The order of the levels of a Green–Sellin–Zachor potential

In the continuum in three dimensions, H = −½∇² + V(r) in atomic units, with V(r) = −(1 + 30/(1 + 0.5(e^(2r) − 1)))/r. A level's label starts with its number of radial nodes plus ℓ + 1. In what order do the lowest levels come, and how short a proof does each step have?

Bounds are rounded outwards (lower ones down, upper ones up), and each staircase's heights away from the curve that it bounds, sometimes with an extra margin. Gaps between levels come from the printed numbers.

At a fixed energy ε, w = √r times the radial function obeys w″ = Qw in the variable ln r, with Q = (ℓ + ½)² + 2r²(V − ε). By Sturm's theorem its zeros count the sector's levels below ε, and raising Q can only remove zeros. So a staircase above Q can prove that one level is below ε, and a staircase below Q that the next is above. The table lists consecutive levels from a validated integration, with the running number of states, not counting spin. It then gives the gap to the next level, between the middles of their intervals and relative to the lower one's binding energy, a separating ε, and the fewest steps found for the two staircases, with at most 60 each and round radii.

level | E between | states | gap | ε | steps
1s | −450.6 and −450.5 | 1 | 80% | −199 | 5 + 4
2s | −90.552 and −90.551 | 2 | 0.13% | – | none found
2p | −90.432 and −90.431 | 5 | 72% | −58 | 6 + 6
3s | −25.364 and −25.363 | 6 | 0.94% | – | none found
3p | −25.126 and −25.125 | 9 | 2.0% | – | none found
3d | −24.634 and −24.633 | 14 | 78% | −15 | 6 + 9
4s | −5.538 and −5.537 | 15 | 5.5% | – | none found
4p | −5.231 and −5.230 | 18 | 12% | – | none found
4d | −4.582 and −4.581 | 23 | – | – | –

On a step of height ±k², let a be k times its length in ln r. Then y = w′/w becomes k(y + k tanh a)/(k + y tanh a) for +k², and k(y − k tan a)/(k + y tan a) for −k². A finite first step starts w at y = k, and the last step adds a zero if it's entered with y < −k. A wall is an infinitely high step, which starts w at zero or ends the count. Each row gives the radius where a step ends, its height (proved in interval arithmetic), a, the new y and the zeros so far. The proof itself uses unrounded a and y.

For 1s < −199, Q = 0.25 − 2r + 398r² − 120r/(1 + e^(2r)), and a staircase above Q must give at least one zero:
r | height | a | y | zeros
0.0125 | 0.26 | – | 0.5099 | 0
0.0295 | −0.45 | 0.5760 | 0.04969 | 0
0.105 | −1.18 | 1.379 | −4.489 | 0
0.205 | 6.76 | 1.740 | 3.280 | 1
∞ | wall | – | – | 1

For 2s > −199, Q = 0.25 − 2r + 398r² − 120r/(1 + e^(2r)), and a staircase below Q must give at most one zero:
r | height | a | y | zeros
0.0033 | 0.05 | – | 0.2236 | 0
0.013 | −0.48 | 0.9499 | −0.5133 | 0
0.165 | −1.85 | 3.456 | −1.090 | 1
∞ | 2.47 | – | k ≈ 1.572 | 1

For 2p < −58, Q = 2.25 − 2r + 116r² − 120r/(1 + e^(2r)), and a staircase above Q must give at least one zero:
r | height | a | y | zeros
0.056 | 2.26 | – | 1.503 | 0
0.105 | −0.67 | 0.5145 | 0.5105 | 0
0.25 | −2.32 | 1.321 | −2.361 | 0
0.33 | 0.73 | 0.2372 | −6.067 | 0
0.55 | 19.76 | 2.271 | 5.105 | 1
∞ | wall | – | – | 1

For 3s > −58, Q = 0.25 − 2r + 116r² − 120r/(1 + e^(2r)), and a staircase below Q must give at most two zeros:
r | height | a | y | zeros
0.0029 | 0.07 | – | 0.2646 | 0
0.0094 | −0.32 | 0.6652 | −0.1311 | 0
0.0225 | −1.06 | 0.8986 | −1.696 | 0
0.083 | −3.69 | 2.507 | −0.1719 | 1
0.39 | −5.23 | 3.539 | −1.167 | 2
∞ | 2.4 | – | k ≈ 1.549 | 2

For 3d < −15, Q = 6.25 − 2r + 30r² − 120r/(1 + e^(2r)), and a staircase above Q must give at least one zero:
r | height | a | y | zeros
0.145 | 6.26 | – | 2.502 | 0
0.24 | −0.85 | 0.4646 | 0.8644 | 0
0.49 | −3.51 | 1.337 | −2.385 | 0
0.64 | 0.56 | 0.1999 | −6.026 | 0
1.05 | 23.48 | 2.399 | 5.643 | 1
∞ | wall | – | – | 1

For 4s > −15, Q = 0.25 − 2r + 30r² − 120r/(1 + e^(2r)), and a staircase below Q must give at most three zeros:
r | height | a | y | zeros
0.00235 | 0.1 | – | 0.3162 | 0
0.0073 | −0.2 | 0.5069 | 0.04875 | 0
0.0155 | −0.7 | 0.6300 | −0.5384 | 0
0.029 | −1.5 | 0.7672 | −2.985 | 0
0.087 | −4.5 | 2.331 | −0.3029 | 1
0.13 | −6.3 | 1.008 | −5.295 | 1
0.64 | −10.8 | 5.238 | 0.09742 | 3
0.84 | −5.5 | 0.6377 | −1.591 | 3
∞ | 3.9 | – | k ≈ 1.975 | 3